Weighted clusters for the spin-1 Heisenberg model on the rectangular lattice, J = (1, −0.8)

Spins 1 sit on the infinite rectangular lattice (a square lattice of coupled chains). Its 2D cell has one site (A), and A(1,0) is A shifted by (1,0) cells. Each cell's two bonds form two symmetry classes:
class 1, J₁ = 1: A–A(1,0) (making chains)
class 2, J₂ = −0.8: A–A(0,1) (making chains)
H = Σ J Sᵢ·Sⱼ counts each bond once, with ħ = 1. Bound the ground-state energy per site, e.

Bounds are rounded outwards (lower ones down, upper ones up), and a tiny safety margin can shift even round values. Gaps and percentages come from the printed numbers.

Let c₁, c₂ be the means of ⟨S·S⟩ over each class. Then e = c₁ − 0.8 c₂. Adding angular momenta shows −c₂ ≥ −1 on a bond and 2c₁ ≥ −3 on a two-arm star (A, A(1,0), A(−1,0)). Multiplying by 0.8 and 0.5 and summing gives e ≥ −2.3000.

Any state bounds e from above. These repeat a unit along the given cell vectors, perhaps with commuting or disjoint gates on top, so that interval arithmetic can evaluate them on the infinite lattice.
optimized unit | repeated by | e ≤
two unentangled spins | (2,0) (0,1) | −1.8 + 10⁻⁶
two spins with 4 commuting gates exp(−iθSᶻSᶻ), one a bond, in local axes | (2,0) (0,1) | −1.9544
one 10-site cluster | (2,2) (2,−3) | −1.9472
two 9-site clusters joined by three 3-site gates | (4,−1) (2,4) | −1.9656

For Anderson's cluster bound, spread one cell's total couplings, 1 for c₁ and −0.8 for c₂, over the matching terms in a cluster, to make an operator W. Averaged over its symmetry copies, ⟨W⟩ = e in the ground state, so e ≥ λ for its lowest eigenvalue λ. The weights can be tuned, and other terms added with weights that cancel over equivalent places, since neither changes that average. These are six of 29 clusters tried with tuned weights, each the best trade-off of bound and simplicity in its size range, except V, picked as a weaker contrast:
I, a class-2 bond with two of its six neighbours: A, A(0,1), A(−1,0), A(1,0)
II, A with three of its four neighbours and one further site: A, A(−1,0), A(0,1), A(0,−1), A(−2,0)
III, A with its four neighbours and two further sites: A, A(0,1), A(0,−1), A(1,0), A(−1,0), A(2,0), A(−2,0)
IV, a square with four of its eight neighbours: A, A(1,0), A(1,1), A(0,1), A(−1,0), A(−1,1), A(0,−1), A(1,−1)
V, a class-2 bond with two of its six neighbours and four further sites: A, A(0,1), A(0,−1), A(0,2), A(1,−1), A(−1,−1), A(1,2), A(−1,2)
VI, a class-2 bond with four of its six neighbours and four further sites: A, A(0,1), A(1,0), A(−1,0), A(1,1), A(−1,1), A(2,0), A(−2,0), A(2,1), A(−2,1)

The table has certified lower bounds on e, with the number of free weights in brackets. The gap is from a row's best bound to the best trial state's energy, relative to that energy's magnitude, 1.9656.
cluster | sites | bonds by class | equal weights | tuned weights | added pair terms | added four-site terms | gap | seconds
I | 4 | 2+1 | −2.3001 | none free | none free | none free | 17% | <0.1
II | 5 | 2+2 | −2.2057 | −2.1869 (1) | −2.1868 (2) | none free | 11% | 0.1
III | 7 | 4+2 | −2.1629 | −2.1018 (1) | −2.0957 (4) | none free | 6.6% | 0.4
IV | 8 | 5+5 | −2.1632 | −2.1063 (8) | −2.0745 (40) | −2.0736 (161) | 5.5% | 46
V | 8 | 4+3 | −2.2364 | −2.2364 (1) | −2.2124 (4) | none free | 13% | 0.6
VI | 10 | 8+5 | −2.1012 | −2.0769 (3) | −2.0769 (12) | not run | 5.7% | 10
On IV, tuned weights close 29% of the gap from −2.1632, added pair terms 16% and added four-site terms 0.46%. The 7 sites of III beat the 8 of V by 0.1167.

Number the sites of VI from 1 to 10. Each row's terms share its weight evenly.
for | terms | equal weight | mean in a ground state of that W | tuned weight
c₁ | 1–3, 1–4, 2–5, 2–6 | 0.5 | −1.265 | 0.67
c₁ | 3–7, 4–8, 5–9, 6–10 | 0.5 | −1.434 | 0.33
c₂ | 1–2 | −0.16 | 0.937 | −0.27
c₂ | 3–5, 4–6 | −0.32 | 0.924 | −0.6
c₂ | 7–9, 8–10 | −0.32 | 0.955 | 0.07
Equal weights let c₁ be −1.434 on 3–7 but −1.265 on the equivalent 1–3. Tuning gives these two terms the weights 0.083 and 0.17, and both means become −1.317 in a mixture of the tuned W's lowest states. For total Sᶻ = 0, 1, 2, 3, 4, W's lowest levels are −2.0769, −2.0769, −2.0769, −1.9774, −1.8458, and no other sector goes below the least of them. With these rounded weights, interval Cholesky factorization proves W ≥ −2.0769, so e ≥ −2.0769.

The best lower bound is the table's entry for IV with added four-site terms, whose certificate isn't printed. So −2.0736 ≤ e ≤ −1.9656, which is 0.1656 to 0.2736 below the unentangled state's −1.8. Quantum Monte Carlo on 900 sites at temperature 1/20 gives an uncertified −1.9988 ± 0.0004, 69% of the way from the lower bound to the upper.
uncertified mean | optimum of cluster IV | best trial state | difference × coefficient in e
c₁ | −1.3293 | −1.2528 | 0.0765
c₂ | 0.9303 | 0.8910 | 0.0314
The last column adds up to 0.1079, which differs from cluster IV's gap of 0.1080 owing to rounding.

Retuning cluster III, without added terms, at other values of J₂ gives these bounds, beside its uncertified means:
J₂ | e ≥ | c₁ | c₂
−1.4 | −2.6817 | −1.31 | 0.98
−1.2 | −2.4867 | −1.32 | 0.97
−1 | −2.2932 | −1.33 | 0.96
−0.6 | −1.9138 | −1.36 | 0.93
−0.4 | −1.7322 | −1.38 | 0.88
0 | −1.4366 | −1.44 | −0.12
Used as a trial state at another J₂, the original ground state has energy e + (c₂)(J₂ + 0.8), which can't be below that row's bound. Since e ≤ −1.9656, J₂ = 0 gives c₂ ≥ (−1.4366 + 1.9656)/0.8 ≥ 0.661.